Casimir inequalities for the spin-1 Heisenberg dimerized J₁–J₂ chain

Each cell n ∈ ℤ has spins aₙ and bₙ of length 1 (ħ = 1), and

H = Σₙ [4 aₙ·bₙ + 2 bₙ·aₙ₊₁ + aₙ·aₙ₊₁ + bₙ·bₙ₊₁].

Bound the ground-state energy per cell, e, in exact rationals by adding angular momenta.

Averaged over n, let x = ⟨aₙ·bₙ⟩, y = ⟨bₙ·aₙ₊₁⟩ and z = ⟨aₙ·aₙ₊₁ + bₙ·bₙ₊₁⟩/2, so that e = 4x + 2y + 2z. A block here is two groups of spins, with one coupling inside each and one between them. The pairs in a group of total length A add up to [A(A + 1) − Σs(s + 1)]/2, and groups of lengths A ≥ B have a scalar product in [−B(A + 1), AB]. A block's lowest level, averaged over its images under the lattice's symmetries, is a linear inequality on the means, and a linear program combines these.

Single bonds give x ≥ −2, y ≥ −2 and z ≥ −2, so e ≥ −8 − 4 − 4 = −16.

Blocks of three spins:
- With a₁ + b₁ of length 0, 1 or 2, a₂·(a₁ + b₁) + 2 a₁·b₁ is at least 0 − 4 = −4, −2 − 2 = −4 or −3 + 2 = −1, so 2x + y + z ≥ −4 (the last optimum had −8).
Then e = 2(2x + y + z) ≥ −8. An optimal point is x = −1, y = −1, z = −1.

From above, take products of blocks in which two groups at full length are coupled to their least total spin. The projection theorem gives the moments, and a bond between blocks has their product. Periods of 1, 2, 3 and 4 cells were searched.
- Single spins, repeated every cell: point a₁ up and b₁ down. Then x = −1, y = −1 and z = 1, so e ≤ −4.
- Pairs, repeated every cell: couple a₁ with b₁ to a singlet, so that ⟨a₁·b₁⟩ = −2. Then x = −2, y = 0 and z = 0, so e ≤ −8.

The bounds meet: e = −8 exactly, and the last trial state is a ground state. Every ground state has 2x + y + z = −4.

With coupling J on the z bonds, e = 4x + 2y + 2Jz. Other blocks then matter too:
- b₁·(a₁ + a₂) ≥ −1×(2 + 1), so x + y ≥ −3.
- With b₁ + a₂ of length 0, 1 or 2, 2 a₁·(b₁ + a₂) + b₁·a₂ is at least 0 − 2 = −2, −4 − 1 = −5 or −6 + 1 = −5, so 2x + y + 2z ≥ −5.
- With b₁ + a₂ of length 0, 1 or 2, 2 (a₁ + b₂)·(b₁ + a₂) + 3 b₁·a₂ is at least 0 − 6 = −6, −6 − 3 = −9 or −12 + 3 = −9, so 4x + 3y + 4z ≥ −9.
- a₂·(a₁ + b₂ + a₃) ≥ −1×(3 + 1), so x + 2z ≥ −4.
- a₂·(a₁ + a₃) ≥ −1×(2 + 1), so z ≥ −3/2.

J | optimal x, y, z | e ≥
0 to 1 | −2, −1, 1 | −10 + 2J
1 to 8/3 | −2, 1, −1 | −6 − 2J
8/3 to 16 | −1, 1/3, −3/2 | −10/3 − 3J